A moment bootstrap for the t–J model on the Lieb lattice at n = 1/3

Spin-½ electrons move on an infinite two-dimensional lattice with sites A, B and C in each cell, and the operators c are projected so that no site is doubly occupied. Each cell's bonds, with the far end's cell offset in brackets, are A–B, A–C, B–A(1,0), C–A(0,1). Coordination numbers are 4 for A, and 2 for B and C.

  H = Σ_bonds [−t T_ij + J(S_i·S_j − (1/4) n_i n_j)],

with T_ij = Σ_σ (c†_iσ c_jσ + h.c.), n_i = n_i↑ + n_i↓ and S_i the spin at i. Here t = 1 and J = 1. There are n = 1/3 electrons per site, or 1 per cell, and e is the ground-state energy per site. Which families of operators raise the lower bound on e most?

Bounds on e are rounded outwards (lower ones down, upper ones up). Gaps and percentages come from the rounded bounds.

For any operators O_a, the matrix ⟨O_a† O_b⟩ is positive semidefinite. The expectation values (moments) of a ground state averaged over the symmetries of H obey this. So the least energy of all symmetric moments that do, and that have the given density, is a lower bound, which a sum of squares certifies. Sites are named by position, so B10 is site B of cell (1,0). The equations of motion
  [c↑(A11), H] = −[c↑(B01) + c↑(C10) + c↑(B11) + c↑(C11)] − 0.25 [n(B01) + n(C10) + n(B11) + n(C11)] c↑(A11) + 0.5([S(B01) + S(C10) + S(B11) + S(C11)]·σ c(A11))↑ + 0.5 n(A11) [c↑(B01) + c↑(C10) + c↑(B11) + c↑(C11)] − (S(A11)·σ [c(B01) + c(C10) + c(B11) + c(C11)])↑,
  [c↑(B00), H] = −[c↑(A00) + c↑(A10)] − 0.25 [n(A00) + n(A10)] c↑(B00) + 0.5([S(A00) + S(A10)]·σ c(B00))↑ + 0.5 n(B00) [c↑(A00) + c↑(A10)] − (S(B00)·σ [c(A00) + c(A10)])↑
suggest which O to try, with σ the Pauli matrices.

Positive density matrices on single bonds, kept throughout, give e ≥ −0.9429. At that optimum the amplitudes g = ⟨c†_i↑ c_j↑⟩ around site A have Σg² = 4 × 0.177² ≈ 0.125, within Pauli's limit ⟨n↑⟩(1 − ⟨n↑⟩) = 0.249995 × 0.750005 ≈ 0.187. Operators are taken from windows: those of radius 0 to 4, counted in bonds, around the site A00 hold 1, 5, 9, 21 and 29 sites. Taking as O every c_i and c†_i in the largest window gives −0.8542. That optimum has Σg² = 4 × 0.145² ≈ 0.084. The site is empty, spin up or spin down with probabilities 0.525, 0.2375 and 0.2375, and Cauchy–Schwarz limits Σg² to 0.525 × 0.2375 ≈ 0.125. With windows of radius 0, 1, 2, 3 and 4 this bound is −0.9429, −0.9429, −0.8682, −0.8621 and −0.8542.

Upper bounds come from trial states. Uncorrelated sites, filled at random, have energy −1/27. A Fermi sea with one fixed spin direction on each site (a net spin of 0.17 per site) gives e ≤ −0.6387. Separate strips holding 15/16 of the bonds, in matrix-product states of bond dimension 120, give e ≤ −0.6772. A gap is the distance from a lower bound to −0.6772, relative to the energy −1/27 + 0.6772 ≈ 0.6402 gained over the uncorrelated sites.

Each round now tries every remaining family and keeps the best. One-site operators fill the window of radius 4, and the others that of radius 3, which has 20 bonds. Here a pair i, j is a bond; a triple i, j, k is any three connected sites; l is two bonds from i; ñ_i = n_i − 2/3. Adjoints and all spin components are included. The 5-site ρ is the density matrix of the sites B01 C10 A11 B11 C11. A ground state also has ⟨[H, O]⟩ = 0, which is tried for number-conserving O of low degree whose equation needs no new moments. Trials above a size limit were skipped. Each entry is the rise of the rounded lower bound, in percent of the distance 0.1770 from −0.8542 to the upper bound, and 0 stands for anything under 0.05.
family | new moments at first | round 1 | round 2 | round 3 | round 4 | round 5
{n_i, S_i, c†_i c_j} | 210 | 26.6 | 4.6 | 0.1 | 0.1 | 0
c_i c_j | 44 | 0 | 0 | 0 | 0 | 0
ñ_i c_j | 141 | 13.3 | 6.9 | kept | kept | kept
S_i c_j | 209 | 52.9 | kept | kept | kept | kept
S_i S_j | 63 | 0 | 0 | 0 | 0 | 0
ñ_i ñ_j | 25 | 0 | 0 | 0 | 0 | 0
c_i c_j c_k | 299 | 0 | 0 | 0.6 | 0.3 | kept
S_i c_l | 545 | 4.7 | 3.8 | not tried | not tried | not tried
5-site ρ | 111 | 39.9 | 4.7 | 0.7 | kept | kept
⟨[H, O]⟩ = 0 | 0 | no equations | no equations | 0.6 | 0.2 | 0.5
Once ñ_i c_j is in, the gain from ⟨[H, O]⟩ = 0 grows from 0% to 0.6%. Once ñ_i c_j is in, the gain from c_i c_j c_k grows from 0% to 0.6%. Most of what 5-site ρ offered in round 1 is also supplied by S_i c_j. Most of what {n_i, S_i, c†_i c_j} offered in round 1 is also supplied by S_i c_j.

In the ladder each row adds to those above it. The last columns are some uncertified means at one optimum. Sums and limits use their unrounded values.
added | moments | largest matrix | seconds for this solve alone | lower bound | gap | T_ij | S_i·S_j | n_i n_j | Σg² | its Cauchy–Schwarz limit
bonds only | 5 | 2 | <0.1 | −0.9429 | 42% | 0.707 | 0.000 | 0.000 | 0.125 | 0.125
c_i | 34 | 29 | <0.1 | −0.8542 | 28% | 0.581 | −0.044 | 0.059 | 0.084 | 0.125
S_i c_j | 243 | 69 | 0.2 | −0.7605 | 13% | 0.506 | −0.042 | 0.092 | 0.064 | 0.124
ñ_i c_j | 492 | 109 | 0.7 | −0.7482 | 11% | 0.506 | −0.037 | 0.070 | 0.064 | 0.125
5-site ρ | 585 | 109 | 1 | −0.7469 | 11% | 0.506 | −0.036 | 0.072 | 0.064 | 0.125
c_i c_j c_k | 827 | 109 | 2 | −0.7464 | 11% | 0.506 | −0.036 | 0.072 | 0.064 | 0.125
⟨[H, O]⟩ = 0 | 827 | 109 | 2 | −0.7455 | 11% | 0.505 | −0.036 | 0.071 | 0.064 | 0.125
all the others at once | 2362 | 185 | 16 | −0.7399 | 9.8% | 0.502 | −0.035 | 0.073 | 0.063 | 0.125

From the bound −0.7455 after round 5, leaving out c_i costs 0.0666; S_i c_j costs 0.0226; ñ_i c_j costs 0.0067; c_i c_j c_k costs 0.0010; ⟨[H, O]⟩ = 0 costs 0.0009; 5-site ρ costs 0.0006.

The gap 0.0627 of the best bound splits among the terms of H by the difference of their uncertified means:
term | coefficient per site | mean in the bound | in the best trial state | part of the gap
T_ij | −4/3 | 0.5016 | 0.4582 | 0.058
S_i·S_j | 4/3 | −0.0352 | −0.0306 | 0.006
n_i n_j | −1/3 | 0.0725 | 0.0766 | −0.001

Result: −0.7399 ≤ e ≤ −0.6772, a gap of 9.8%. The best mean-field energy found, −0.6387, is too high by 0.0385 to 0.1012.